Matching powers in a factorization for a sech-type well in two-dimensional hyperbolic space

(a) A particle in two-dimensional hyperbolic space of curvature −1 has H = −∇² + V with V = (9/4) sech²r − (3/4) sech⁴r − (29/4) sech⁶r − 2 sech⁸r − sech¹⁰r (ħ²/2m = 1), where r is the distance from a fixed point. E₀ is its lowest energy. Choose the factorization so as to cancel as much of V as possible. Does it give E₀ exactly?
(b) As in (a), with V = (9/4) sech²r + (45/4) sech⁴r − (69/4) sech⁶r − 9 sech¹⁰r.

Bounds are rounded outwards (lower ones down, upper ones up). Percentages come from the rounded numbers as printed.

(a) The ground state has no node, so work among radial states. Here ∇²ψ = ψ″ + ψ′ coth r, with weight sinh r. Put y = sech²r ∈ (0, 1], so that y′ = −2y tanh r, tanh²r = 1 − y and V = 9y/4 − 3y²/4 − 29y³/4 − 2y⁴ − y⁵.

For real W(r), integrating ‖ψ′ + Wψ‖² by parts gives H = A†A + U, with A = d/dr + W and U = V + div W − W², where div W = W′ + W coth r. As A†A ≥ 0, E₀ ≥ inf U, and a number lies under U if the difference can be written with no negative term. Take W = (k + by + ay²) tanh r, and cancel the coefficients in U of
  y⁵: a² − 1 = 0, take a = 1
  y⁴: −a² + 2ab − 2 = 2b − 3 = 0, so b = 3/2
  y³: −2ab + 2ak + b² + 5a − 29/4 = 2k − 3 = 0, so k = 3/2

With W = (3/2 + 3y/2 + y²) tanh r,
  div W = 3/2 + 3y²/2 + 5y³ and W² = 9/4 + 9y/4 + 3y²/4 − 9y³/4 − 2y⁴ − y⁵
  U = −3/4
is constant. A annihilates χ = exp(−∫W), and W → 3/2 as r → ∞, so χ is normalizable. So E₀ = −3/4 exactly.

For comparison: take ψ = (1 + 3y)φ with φ = (sech r)^(3/2), so that ψ′/φ = (−3/2 − 21y/2) tanh r. Averaging over the normalized φ², ⟨yⁿ⁺¹⟩/⟨yⁿ⟩ = (n + 1)/(n + 2), so ⟨y⟩ = 1/2, ⟨y²⟩ = 1/3, ⟨y³⟩ = 1/4, ⟨y⁴⟩ = 1/5, ⟨y⁵⟩ = 1/6, ⟨y⁶⟩ = 1/7 and ⟨y⁷⟩ = 1/8. Then
  norm = ⟨1 + 6y + 9y²⟩ = 1 + 3 + 3 = 7
  kinetic = ⟨9/4 + 117y/4 + 315y²/4 − 441y³/4⟩ = 9/4 + 117/8 + 105/4 − 441/16 = 249/16
  potential = ⟨9y/4 + 51y²/4 + 17y³/2 − 209y⁴/4 − 313y⁵/4 − 24y⁶ − 9y⁷⟩ = 9/8 + 17/4 + 17/8 − 209/20 − 313/24 − 24/7 − 9/8 = −8629/420
and E₀ ≤ (249/16 − 8629/420)/7 = −8371/11760 < −0.7118. That is too high by 3.8% of the binding energy (1.00 below the continuum at 1/4).

(b) Put y = sech²r ∈ (0, 1], so that y′ = −2y tanh r, tanh²r = 1 − y and V = 9y/4 + 45y²/4 − 69y³/4 − 9y⁵.

Take W = (k + by + ay²) tanh r, and cancel the coefficients in U of
  y⁵: a² − 9 = 0, take a = 3
  y⁴: 2ab − a² = 6b − 9 = 0, so b = 3/2
  y³: −2ab + 2ak + b² + 5a − 69/4 = 6k − 9 = 0, so k = 3/2

With W = (3/2 + 3y/2 + 3y²) tanh r,
  div W = 3/2 − 9y²/2 + 15y³ and W² = 9/4 + 9y/4 + 27y²/4 − 9y³/4 − 9y⁵
  U = −3/4
is constant. A annihilates χ = exp(−∫W), and W → 3/2 as r → ∞, so χ is normalizable. So E₀ = −3/4 exactly.

For comparison: the state ψ = (sech r)^a has ⟨yⁿ⁺¹⟩/⟨yⁿ⟩ = (2a + 2n − 1)/(2a + 2n + 1), and kinetic energy 2a²/(2a + 1). So ⟨H⟩ = 2a²/(2a + 1) + 9(2a − 1)/(4(2a + 1)) + 45(2a − 1)/(4(2a + 3)) − 69(2a − 1)/(4(2a + 5)) − 9(2a − 1)/(2a + 9), which has a minimum near a = 4.02, and a = 4 gives E₀ ≤ 32/9 + 7/4 + 315/44 − 483/52 − 63/17 < −0.529. That is too high by 22% of the binding energy (1.00 below the continuum at 1/4).